Four neutrons in the 0h11/2 shell with a Gaussian force: bounds on the lowest I = 7 level

Four neutrons occupy one j = 11/2 orbit, a finite basis of 12 states, as in the simplest model of ¹²⁴Sn on a ¹²⁰Sn core. In MeV,
H = −2 n₀ − 1.26 n₂ − 0.5 n₄ − 0.06 n₆ + 0.28 n₈ + 0.79 n₁₀,
where n_J counts the pairs of angular momentum J = 0, 2, …, 10. The pair energies come, scaled and rounded, from an attraction ∝ exp(−r²/μ²) in even partial waves, and a repulsion half as strong in odd ones, with μ = 1.5 in units of the oscillator length. Bound E, the lowest of the two levels with total spin I = 7.

After allowing for any numerical error, bounds are rounded outwards (lower ones down, upper ones up), and the certificate's collected terms down. Gaps and percentages come from the printed numbers.

⟨H⟩ depends only on the mean n_J ≥ 0, so minimizing it under any conditions that every state obeys bounds E from below. There are 4·3/2 = 6 pairs, so E ≥ 6·(−2) = −12. Written as a sum over pairs, I² fixes X = 6 n₂ + 20 n₄ + 42 n₆ + 72 n₈ + 110 n₁₀ at I(I + 1) + 4·2·j(j + 1) = 56 + 286 = 342. These sum rules give −3.33, at n₀ = 159/55 and n₁₀ = 171/55.

The square of the rank-k multipole operator (k = 2, …, 11) can't be negative. Recoupled into pairs, it is G_k = 4 + 2 Σ R_k(J) n_J ≥ 0, with R_k(J) = −12{11/2 11/2 J; 11/2 11/2 k} (a 6j symbol). With v particles unpaired (the seniority), the quasi-spin Casimir gives n₀ = (4 − v)(10 − v)/24. Only v = 4 occurs here, so n₀ = 0.

Of these 11 inequalities the minimum violates six. Each step imposes the violated one that raises the bound most. Only the closest runners-up are named, and bounds come from the unrounded minima.
1. Imposing n₀ ≤ 0 gives E ≥ −1.53, at n₂ = 159/52 and n₁₀ = 153/52. In its place, G₃ (which was −4.4) would give −1.76, G₁₁ (which was −1.8) would give −2.16 and G₅ (which was −3.8) would give −2.16.
2. G₃ = 4 − (6006 n₀ + 3198 n₂ − 1058 n₄ − 2730 n₆ + 294 n₈ + 2574 n₁₀)/3003 is −1.78 there. Imposing G₃ ≥ 0 gives E ≥ −1.07, at n₂ = 137/56, n₆ ≈ 0.935 and n₁₀ ≈ 2.62.
Now all 11 hold. For a certificate, subtract the conditions with rounded multipliers, collect terms, and give all 6 pairs the lowest coefficient:
H ≥ H − 0.384 (−n₀) − 0.258 G₃ − 0.0192 (X − 342)
≥ 5.534 − 1.100 n₀ − 1.101 n₂ − 0.975 n₄ − 1.101 n₆ − 1.078 n₈ − 1.101 n₁₀
≥ 5.534 − 6·1.101 ≥ −1.08. The unrounded certificate, which isn't printed, proves the stronger −1.07.
Leaving out one group at a time, the linear program falls to −1.61 without seniority and to −1.53 without the odd-rank G_k, and can spare the even-rank G_k.

Trial states in this sector bound E from above. One of greatest G₂, with n_J ≈ 0, 0.91, 0.97, 1.30, 1.26, 1.56, gives E ≤ −0.12. The best I = 7 vector in 17 determinants (7 ms), with n_J ≈ 0, 1.02, 0.88, 0.91, 1.87, 1.32, gives E ≤ −0.20. The best vector's excess of 0.88 MeV over −1.08 comes from the certificate's terms (multiplier times value in the unrounded state), led by 0.258·2.74 for G₃ (80%), 0.126·0.879 for n₄ (13%) and 0.023·1.87 for n₈ (5%). The other 2% is rounding.

For O of the form a†a†a† (T1) or a†a†a (T2), the three-body terms of O†O + OO† ≥ 0 cancel, which leaves 28 matrix conditions on the n_J, of size ≤ 6. Step 2 violates eight, above all T2 at rank 5/2. That one implies −64 n₀ − 57 n₂ + 220 n₄ + 49 n₆ + 64 n₈ − 31 n₁₀ ≥ 0, where step 2 has −175, and this cut alone gives −0.99. With all 28, a minimum (uncertified) has n_J ≈ 0, 1.89, 0.66, 0.49, 0.75, 2.21.
conditions | E ≥ | gap | time
sum rules | −3.33 | 112% | <1 ms
linear program | −1.07 | 31% | <1 ms
+ T1 | −1.07 | 31% | 20 ms
+ T2 | −0.79 | 21% | 30 ms
Gaps to the upper bound are shares of the 2.79 MeV spread of the pair energies. So −0.79 ≤ E ≤ −0.20 MeV, with the lower bound from the T2 row, whose own certificate isn't printed.

Adding ⟨H⟩ ≤ −0.2 and extremizing each n_J encloses its mean in the true lowest state.
J | linear program | + T1, T2
0 | 0.00 to 0.00 | 0.00 to 0.00
2 | 0.69 to 2.45 | 0.76 to 1.91
4 | 0.00 to 2.62 | 0.01 to 2.18
6 | 0.00 to 2.71 | 0.00 to 2.36
8 | 0.00 to 4.64 | 0.00 to 3.64
10 | 0.00 to 2.78 | 0.43 to 2.42
An average state has n₂ = 5/11, so the lowest one has at least 1.6 times as many J = 2 pairs.